Rotating before bounding: a compass model in a field on an open chain of four sites

Each site has a spin ½ with Pauli matrices X, Y, Z, and a string is a product of these. Enclose the lowest eigenvalue E₀ of
  (a) H = 4X₁X₂ + 4Z₂Z₃ + 2X₃X₄ − 2Y₁ − 2Y₂ − 2Y₃ − Y₄
  (b) H = −3X₁X₂ + Z₂Z₃ − 3X₃X₄ − 2Z₁ − Z₂ − Z₃ − 2Z₄

Bounds, including intermediate ones, are rounded outwards (lower ones down, upper ones up). Percentages come from the rounded numbers as printed.

(a) A sum Σ aP of mutually anticommuting strings squares to Σ a², so it is at least −√(Σ a²). Splitting the terms into such groups,
  4X₁X₂ − 2Y₂ + 4Z₂Z₃ ≥ −√(16 + 4 + 16) = −6
  −2Y₃ + 2X₃X₄ ≥ −√(4 + 4) = −2√2
  −2Y₁ − Y₄ ≥ −3 (term by term)
and E₀ ≥ −9 − 2√2 ≥ −11.8285.

A unitary U = exp(iθG/2) keeps the spectrum but changes this bound, so G and θ can be chosen to improve it. A string P that anticommutes with G becomes U†PU = cP + i·sPG, where c = cos θ and s = sin θ. G = Z₁X₂ with c = 0.96, s = 0.28 sends
  4X₁X₂ → 3.84X₁X₂ + 1.12Y₁, 4Z₂Z₃ → 3.84Z₂Z₃ − 1.12Z₁Y₂Z₃, −2Y₁ → −1.92Y₁ + 0.56X₁X₂, −2Y₂ → −1.92Y₂ − 0.56Z₁Z₂
and gives H′ = 4.4X₁X₂ − 0.8Y₁ + 3.84Z₂Z₃ − 1.12Z₁Y₂Z₃ + 2X₃X₄ − 1.92Y₂ − 0.56Z₁Z₂ − 2Y₃ − Y₄.

Grouping again,
  −0.8Y₁ − 0.56Z₁Z₂ ≥ −0.977
  4.4X₁X₂ − 1.92Y₂ + 3.84Z₂Z₃ ≥ −6.148
  −1.12Z₁Y₂Z₃ − 2Y₃ + 2X₃X₄ ≥ −3.043
  −Y₄ ≥ −1
so E₀ ≥ −11.168.

For an upper bound, use the original H and start from the state with Y₁ = Y₂ = Y₃ = Y₄ = 1. Apply U in turn for
  G = X₁Z₂, c₁ = 21/29, s₁ = −20/29
  G = Z₂X₃, c₂ = 4/5, s₂ = 3/5
  G = Z₃X₄, c₃ = 15/17, s₃ = −8/17
Only products of the fixed strings have nonzero means in the starting state, so ⟨X₁X₂⟩ = s₁c₂ = −16/29, ⟨Z₂Z₃⟩ = −s₂ = −3/5, ⟨X₃X₄⟩ = c₂s₃ = −32/85, ⟨Y₁⟩ = c₁ = 21/29, ⟨Y₂⟩ = c₁c₂ = 84/145, ⟨Y₃⟩ = c₂c₃ = 12/17, ⟨Y₄⟩ = c₃ = 15/17. This gives ⟨H⟩ = 4·(−16/29) + 4·(−3/5) + 2·(−32/85) − 2·(21/29) − 2·(84/145) − 2·(12/17) − 15/17 ≤ −10.2608.

Hence −11.168 ≤ E₀ ≤ −10.2608, a gap of 8.8% of the trial energy's depth below the spectrum's mean (at 0). Numerically (uncertified) E₀ ≈ −10.4099, so the lower bound has 84% of the slack.

(b) Grouping the terms,
  −2Z₁ − 3X₁X₂ ≥ −√(4 + 9) = −√13
  −3X₃X₄ − 2Z₄ ≥ −√(9 + 4) = −√13
  −Z₂ − Z₃ + Z₂Z₃ ≥ −3 (term by term)
and E₀ ≥ −3 − 2√13 ≥ −10.2112.

G = X₁Y₂ with c = 0.96, s = 0.28 sends
  −3X₁X₂ → −2.88X₁X₂ + 0.84Z₂, Z₂Z₃ → 0.96Z₂Z₃ + 0.28X₁X₂Z₃, −2Z₁ → −1.92Z₁ + 0.56Y₁Y₂, −Z₂ → −0.96Z₂ − 0.28X₁X₂
and gives H′ = −3.16X₁X₂ − 0.12Z₂ + 0.96Z₂Z₃ + 0.28X₁X₂Z₃ − 3X₃X₄ − 1.92Z₁ + 0.56Y₁Y₂ − Z₃ − 2Z₄.
G = Y₃X₄ with c = 0.96, s = 0.28 sends
  0.96Z₂Z₃ → 0.9216Z₂Z₃ + 0.2688Z₂X₃X₄, 0.28X₁X₂Z₃ → 0.2688X₁X₂Z₃ + 0.0784X₁X₂X₃X₄, −3X₃X₄ → −2.88X₃X₄ + 0.84Z₃, −Z₃ → −0.96Z₃ − 0.28X₃X₄, −2Z₄ → −1.92Z₄ + 0.56Y₃Y₄
and gives H″ = −3.16X₁X₂ − 0.12Z₂ + 0.9216Z₂Z₃ + 0.2688Z₂X₃X₄ + 0.2688X₁X₂Z₃ + 0.0784X₁X₂X₃X₄ − 3.16X₃X₄ − 0.12Z₃ − 1.92Z₁ + 0.56Y₁Y₂ − 1.92Z₄ + 0.56Y₃Y₄.

Grouping again,
  −1.92Z₁ − 3.16X₁X₂ ≥ −3.698
  −0.12Z₂ + 0.56Y₁Y₂ ≥ −0.573
  −0.12Z₃ + 0.0784X₁X₂X₃X₄ + 0.2688Z₂X₃X₄ ≥ −0.305
  0.2688X₁X₂Z₃ + 0.9216Z₂Z₃ + 0.56Y₃Y₄ ≥ −1.112
  −3.16X₃X₄ − 1.92Z₄ ≥ −3.698
so E₀ ≥ −9.386.

For an upper bound, use the original H and take these blocks side by side (unnormalized, with Z = 1 on ↑):
  2|↑↑⟩ + |↓↓⟩ on sites 1 and 2, with ⟨Z₁⟩ = ⟨Z₂⟩ = 3/5, ⟨X₁X₂⟩ = 4/5
  2|↑↑⟩ + |↓↓⟩ on sites 3 and 4, with ⟨Z₃⟩ = ⟨Z₄⟩ = 3/5, ⟨X₃X₄⟩ = 4/5
A term's mean is the product of its parts' means in the blocks. This gives ⟨H⟩ = −3·(4/5) + (3/5)·(3/5) − 3·(4/5) − 2·(3/5) − 3/5 − 3/5 − 2·(3/5) = −8.04.

Hence −9.386 ≤ E₀ ≤ −8.04, a gap of 17% of the trial energy's depth below the spectrum's mean (at 0). Numerically E₀ ≈ −8.0659, so the lower bound has 98% of the slack.